A lower bound from overlapping impurity models for a 2×7 ladder in the Hubbard model

The 14 sites have one orbital each, and the 19 bonds are 1–2–…–7, 8–9–…–14, 1–8, 2–9, 3–10, 4–11, 5–12, 6–13 and 7–14. The Hamiltonian is H = −t Σ hᵢⱼ + U Σ nᵢ↑nᵢ↓, where hᵢⱼ = Σσ (c†ᵢσ cⱼσ + h.c.) hops along a bond. Here t = 1 and U = 2, so energies are in units of t.

We bound E₀, the lowest energy of this finite lattice model with 14 electrons, by writing H as small impurity models plus free electrons.

Bounds are rounded outwards (lower ones down, upper ones up). Gaps and their percentages come from the printed numbers.

The one-electron levels are ±2.848, ±2.414, ±1.765, ±1, ±0.848, ±0.414 and ±0.235, so 14 free electrons close a shell below a gap of 0.470. The best determinant found, which breaks spin symmetry with |n↑ − n↓| up to 0.49, gives −12.268 and a matrix-product state of bond dimension 320 gives E₀ ≤ −13.083. The difference, 0.815, serves as the correlation energy.

Let P be the spin-summed density matrix of free electrons at a temperature τ. For τ = 0.5, the best of seven tried for single sites, the chemical potential is 0.00 and the occupations, each rounded from its full value, are 1.99, 1.98, 1.94, 1.76, 1.69, 1.39, 1.23, 0.77, 0.61, 0.31, 0.24, 0.06, 0.02 and 0.01. In P, site i is tied to just one other orbital, its bath fᵢ ∝ Σ Pᵢⱼcⱼ over j ≠ i. Since 2n↑n↓ = (n − 1)² + (n − 1), we take from H, for each site, the two-orbital piece (nᵢ − 1)² − vΣσ(c†ᵢσfᵢσ + h.c.), with fᵢ normalized. What remains has no interaction, and the lowest energies of all the parts add up to a lower bound, although the fᵢ overlap. A piece's lowest energy is 0.5 − √(0.25 + 4v²). Below, fᵢ is row i of 100P, rounded and without its smallest entries, for the first of the equivalent sites; v is tuned; and the slack is the piece's mean in the symmetry-averaged trial state less its bound.

sites | fᵢ ∝ | v | energy ≥ | slack
1, 7, 8, 14 | 53c₈ + 47c₂ − 19c₁₀ + 4c₁₂ | 0.36 | −0.3766 | 0.097
2, 6, 9, 13 | 47c₁ + 47c₃ + 33c₉ − 15c₁₁ + 4c₁₃ | 0.41 | −0.4605 | 0.111
3, 5, 10, 12 | 47c₂ + 46c₄ + 37c₁₀ − 19c₈ − 16c₁₂ + 4c₁₄ | 0.5 | −0.6181 | 0.087
4, 11 | 46c₃ + 46c₅ + 37c₁₁ − 15c₉ − 15c₁₃ | 0.37 | −0.3931 | 0.119

The 14 pieces add up to at least −6.607. H's one-body matrix less theirs has eigenvalues e = ±1.718, ±1.364, ±0.807, ±0.147, ±0.060, ±0.010 and ±0.001, and the remainder is Σ e(n − 1) over those orbitals. With 14 electrons Σ e(n − 1) is at least −8.215, so E₀ ≥ −8.215 − 6.607 = −14.822. The 14 pieces' slacks add up to 1.418, which is 82% of the 1.739 between this and the upper bound. The pieces take so much hopping that the gap at the Fermi level shrinks from 0.470 to almost nothing in the remainder.

With P unrounded, τ sets how far the baths reach. A piece can also be a bond with its baths (orthogonalized to it and each other), any one-body terms and tuned shares of U. Each bound is found and verified in about 0.06 s for sites and 0.4 s for bonds, and gaps are shares of the correlation energy.

τ | neighbours' share of Σ Pᵢⱼ², i ≠ j | E₀ ≥ from 14 sites | gap | E₀ ≥ from 19 bonds | gap
0.1 | 77% | −15.681 | 319% | −14.616 | 188%
0.2 | 83% | −15.217 | 262% | −14.290 | 148%
0.3 | 87% | −14.920 | 225% | −14.072 | 121%
0.5 | 93% | −14.805 | 211% | −13.939 | 105%
0.7 | 96% | −15.014 | 237% | −13.902 | 100%
1 | 98% | −15.374 | 281% | −13.926 | 103%
2 | 99.8% | −15.782 | 331% | −14.065 | 120%

At τ = 0.7, the 34 connected triples with their baths (up to six orbitals, 28 s) give E₀ ≥ −13.529, a gap of 55%. Without baths, the bounds and gaps are −19.048 (732%) for sites, −17.719 (569%) for bonds, −16.330 (398%) for triples and −15.128 (251%) for connected sets of four. At best, −13.529 ≤ E₀ ≤ −13.083. At other U, the best of those temperatures give:

U | best determinant | E₀ ≤ | τ | E₀ ≥ from sites | gap | τ | E₀ ≥ from bonds | gap
0.5 | −17.297 | −17.360 | 0.2 | −17.642 | 448% | 0.1 | −17.478 | 187%
1 | −15.547 | −15.801 | 0.3 | −16.556 | 297% | 0.2 | −16.193 | 154%
4 | −8.090 | −9.256 | 0.7 | −12.140 | 247% | 1 | −10.384 | 97%
8 | −4.537 | −5.582 | 2 | −8.346 | 264% | 2 | −6.458 | 84%